An exciton in a spherical nanocrystal with an ionized donor

An electron (1) and a hole (2) have the mass ratio m₂/m₁ = 1.5. In excitonic units, without image forces, H = −0.3∇₁² − 0.2∇₂² − 1/r₁ + 1/r₂ − 1/r₁₂, in the continuum ball r < 2, with ψ = 0 at its wall. Enclose E, the lowest L = 0 level.

Bounds are rounded outwards (lower ones, floors and orbital energies down, and upper ones and Ritz values up). Gaps and differences come from the printed numbers.

With T₁ and T₂ the kinetic terms, 0.4T₁ + 0.4T₂ − 1/r₁₂ is hydrogen-like with 1/μ = 0.4, so it's at least −μ/2 ≥ −1.250. The rest, with 0.6T₁ and 0.6T₂, has independent particles. Their orbitals, bounded by local energies and named as in hydrogen, put floors under the first levels. The last column is an estimate from above, from the largest basis below.
level | orbitals | their energies | floor | Ritz value
1 | 1s 1s | −1.385, 1.283 | −1.352 | −0.219
2 | 1s 2s | −1.385, 2.532 | −0.103 | 1.298
3 | 2p 2p | −0.092, 1.468 | 0.126 | 1.484
4 | 2s 1s | 0.162, 1.283 | 0.195 | 2.144
5 | 3d 3d | 0.653, 1.786 | 1.189 | 3.117
Given a floor ρ under level 2, Temple's inequality is E ≥ ⟨H⟩ − variance/(ρ − ⟨H⟩) for ⟨H⟩ < ρ. Lehmann's method optimizes it, and can use any later floor that exceeds the previous level's Ritz value, as at level 2.

Let x₁, x₂ and x₁₂ be the distances in units of the radius. Trial functions are (1 − x₁)(1 − x₂) times a polynomial Q in them.
Q = 1 has, in the unit ball, ⟨−½∇₁²⟩ = 5, ⟨−½∇₂²⟩ = 5, ⟨1/x₁⟩ = 5/2, ⟨1/x₂⟩ = 5/2 and ⟨1/x₁₂⟩ = 25/14. In H these count 0.15, 0.1, −0.5, 0.5 and −0.5 times. So ⟨H⟩ ≈ 0.7500 + 0.5000 − 1.2500 + 1.2500 − 0.8929, and E ≤ 0.358. That is above the floor −0.103, so Temple's bound is void.
Q = 2 − 2x₁ + 2x₂ − x₁₂ has ⟨−½∇₁²⟩ = 9999/1420, ⟨−½∇₂²⟩ = 3993/710, ⟨1/x₁⟩ = 1927/568, ⟨1/x₂⟩ = 5963/2840 and ⟨1/x₁₂⟩ = 5917/2840. So ⟨H⟩ ≈ 1.0562 + 0.5624 − 1.6963 + 1.0498 − 1.0417, and E ≤ −0.069. That is above the floor −0.103, so Temple's bound is void.
Q = 6 − 10x₁ + 14x₂ − 7x₁₂ + 8x₁² − 6x₁x₂ − 4x₂² − 4x₂x₁₂ + 4x₁₂² has ⟨−½∇₁²⟩ ≈ 7.65182, ⟨−½∇₂²⟩ ≈ 5.54324, ⟨1/x₁⟩ ≈ 3.63625, ⟨1/x₂⟩ ≈ 2.14885 and ⟨1/x₁₂⟩ = 874741/378332. So ⟨H⟩ ≈ 1.1478 + 0.5543 − 1.8181 + 1.0744 − 1.1560, and E ≤ −0.197. With variance 0.3463, Temple subtracts 0.3463/0.0946: E ≥ −3.86, which is weaker than level 1's floor.

All Q up to a given degree, with gaps relative to ⟨1/r₁₂⟩ ≈ 1.19:
degree | functions | level whose floor is used | Lehmann lower | Ritz upper | relative gap | seconds, given the integrals
0 | 1 | – | no bound | 0.358 | – | 0.003
1 | 4 | – | no bound | −0.079 | – | 0.004
2 | 10 | 2 | −3.3 | −0.200 | 2.6 | 0.007
3 | 20 | 2 | −0.59 | −0.2171 | 0.31 | 0.007
4 | 35 | 2 | −0.262 | −0.21903 | 0.036 | 0.008
5 | 56 | 2 | −0.2251 | −0.219198 | 0.0050 | 0.01
7 | 120 | 2 | −0.21955 | −0.219217 | 2.8e-4 | 0.02
9 | 220 | 2 | −0.219265 | −0.219217 | 4.0e-5 | 0.04
The first of these printed bounds to beat the floor −1.352 is at degree 3.

At degree 5, keeping only some powers of x₁₂, with the best Ritz value standing for E:
powers | functions | Lehmann | Ritz | E − Lehmann | Ritz − E
0 only | 21 | −16 | −0.124 | 16 | 0.095
0, 2, 4 | 34 | −3.9 | −0.194 | 3.7 | 0.025
0, 1 | 36 | −1.7 | −0.205 | 1.5 | 0.014

The best function's kinetic energies are 1.247 and 0.5682, and the central charge contributes −1.908 and 1.059 (uncertified). As the radius varies:
radius | lower | upper
1.2 | 1.38571 | 1.38572
1.6 | 0.25543 | 0.25545
2 | −0.21927 | −0.21921
So E changes sign between 1.6 and 2.